Concavity in a coupling for two electrons on the complete bipartite graph of 2 + 4 sites

The bonds ⟨ij⟩ are 1–3, 1–4, 1–5, 1–6, 2–3, 2–4, 2–5, 2–6. An up and a down electron hop with amplitude −t, and have energy U on the same site and V on bonded sites. Bound the lowest eigenvalue E(U) over the whole range given, and at its midpoint the ground-state mean O of dH/dU, which is the projector on sharing a site.
  (a) t = 1; V = −2; −3 ≤ U ≤ −1
  (b) t = 1; V = −4; 2 ≤ U ≤ 6
  (c) t = 3; V = −4; 9 ≤ U ≤ 15
  (d) t = 1; V = −4; −6 ≤ U ≤ −2

Bounds are rounded outwards (lower ones down, upper ones up). Percentages come from the rounded numbers as printed.

(a) Let ψ depend on the particles' sites, in the order named. No off-diagonal element is positive, so by Perron–Frobenius some ground state is nonnegative and has every symmetry. Up to the site permutations (3 4 5 6), (1 2) and (3 4), and exchanging the electrons, the amplitudes (with their weights) are ψ₁ on [1,1] (2), ψ₂ on [1,2] (2), ψ₃ on [1,3] (16), ψ₄ on [3,3] (4), ψ₅ on [3,4] (12). The weight w counts the configurations that share an amplitude. H is symmetric for the squared norm Σ wψ², and ⟨H⟩ = Σ wψ(Hψ)/Σ wψ². On the amplitudes, H acts as
  (Hψ)₁ = Uψ₁ − 8ψ₃
  (Hψ)₂ = −8ψ₃
  (Hψ)₃ = −ψ₁ − ψ₂ − 2ψ₃ − ψ₄ − 3ψ₅
  (Hψ)₄ = −4ψ₃ + Uψ₄
  (Hψ)₅ = −4ψ₃

For any positive ψ, the lowest level is a weighted average of the entry-by-entry ratios Hψ/ψ, as the overlap of ψ with that nonnegative ground state shows. So the least ratio is a lower bound (Barta). Barta's bound at the two ends:
  at U = −3, ψ = (47, 28, 26, 24, 14) gives Hψ = (−349, −208, −193, −176, −104) and E ≥ −52/7 ≥ −7.43
  at U = −1, ψ = (58, 50, 43, 29, 25) gives Hψ = (−402, −344, −298, −201, −172) and E ≥ −201/29 ≥ −6.94
A minimum of linear functions is concave, so in between E lies above the chord through these bounds: E ≥ −6.695 + 0.245U.

The trial state (14, 10, 9, 7, 5) gives
  E ≤ [−2016 − 1440 − 9216 − 1008 − 2160 + (392 + 196)U]/(392 + 200 + 1296 + 196 + 300) = (−15840 + 588U)/2384,
so −7.185 ≤ E(−2) ≤ −7.13. The midpoint's ground state is a trial state at both ends, so E(midpoint ± s) ≤ E(midpoint) ± sO. Thus (−6.94 + 7.13) ≤ O ≤ (−7.13 + 7.43), or 0.190 ≤ O ≤ 0.300. Numerically (uncertified) E(−2) ≈ −7.138 and O ≈ 0.246, so the range is 45% of |O|.

(b) Now
  (Hψ)₁ = Uψ₁ − 8ψ₃
  (Hψ)₂ = −8ψ₃
  (Hψ)₃ = −ψ₁ − ψ₂ − 4ψ₃ − ψ₄ − 3ψ₅
  (Hψ)₄ = −4ψ₃ + Uψ₄
  (Hψ)₅ = −4ψ₃

Barta's bound at the two ends:
  at U = 2, ψ = (32, 40, 39, 16, 20) gives Hψ = (−248, −312, −304, −124, −156) and E ≥ −39/5 = −7.8
  at U = 6, ψ = (29, 52, 49, 15, 26) gives Hψ = (−218, −392, −370, −106, −196) and E ≥ −370/49 ≥ −7.56
The chord gives E ≥ −7.92 + 0.06U.

The trial state (9, 14, 13, 4, 7) gives
  E ≤ [−1872 − 2912 − 20800 − 832 − 4368 + (162 + 64)U]/(162 + 392 + 2704 + 64 + 588) = (−30784 + 226U)/3910,
so −7.680 ≤ E(4) ≤ −7.64. The ends then give (−7.56 + 7.64)/2 ≤ O ≤ (−7.64 + 7.8)/2, or 0.040 ≤ O ≤ 0.080. Numerically E(4) ≈ −7.646 and O ≈ 0.062, so the range is 65% of |O|.

(c) Now
  (Hψ)₁ = Uψ₁ − 24ψ₃
  (Hψ)₂ = −24ψ₃
  (Hψ)₃ = −3ψ₁ − 3ψ₂ − 4ψ₃ − 3ψ₄ − 9ψ₅
  (Hψ)₄ = −12ψ₃ + Uψ₄
  (Hψ)₅ = −12ψ₃

Barta's bound at the two ends:
  at U = 9, ψ = (8, 12, 9, 4, 6) gives Hψ = (−144, −216, −162, −72, −108) and E ≥ −18
  at U = 15, ψ = (14, 26, 19, 7, 13) gives Hψ = (−246, −456, −334, −123, −228) and E ≥ −334/19 ≥ −17.58
The chord gives E ≥ −18.63 + 0.07U.

The trial state (8, 14, 10, 4, 7) gives
  E ≤ [−3840 − 6720 − 28960 − 1920 − 10080 + (128 + 64)U]/(128 + 392 + 1600 + 64 + 588) = (−51520 + 192U)/2772,
so −17.790 ≤ E(12) ≤ −17.75. The ends then give (−17.58 + 17.75)/3 ≤ O ≤ (−17.75 + 18)/3, or 0.056 ≤ O ≤ 0.084. Numerically E(12) ≈ −17.762 and O ≈ 0.072, so the range is 39% of |O|.

(d) Now
  (Hψ)₁ = Uψ₁ − 8ψ₃
  (Hψ)₂ = −8ψ₃
  (Hψ)₃ = −ψ₁ − ψ₂ − 4ψ₃ − ψ₄ − 3ψ₅
  (Hψ)₄ = −4ψ₃ + Uψ₄
  (Hψ)₅ = −4ψ₃

Barta's bound at the two ends:
  at U = −6, ψ = (43, 16, 19, 22, 8) gives Hψ = (−410, −152, −181, −208, −76) and E ≥ −410/43 ≥ −9.54
  at U = −2, ψ = (32, 24, 25, 16, 12) gives Hψ = (−264, −200, −208, −132, −100) and E ≥ −25/3 ≥ −8.34
The chord gives E ≥ −7.74 + 0.3U.

The trial state (15, 8, 9, 8, 4) gives
  E ≤ [−2160 − 1152 − 11376 − 1152 − 1728 + (450 + 256)U]/(450 + 128 + 1296 + 256 + 192) = (−17568 + 706U)/2322,
so −8.940 ≤ E(−4) ≤ −8.78. The ends then give (−8.34 + 8.78)/2 ≤ O ≤ (−8.78 + 9.54)/2, or 0.220 ≤ O ≤ 0.380. Numerically E(−4) ≈ −8.785 and O ≈ 0.294, so the range is 54% of |O|.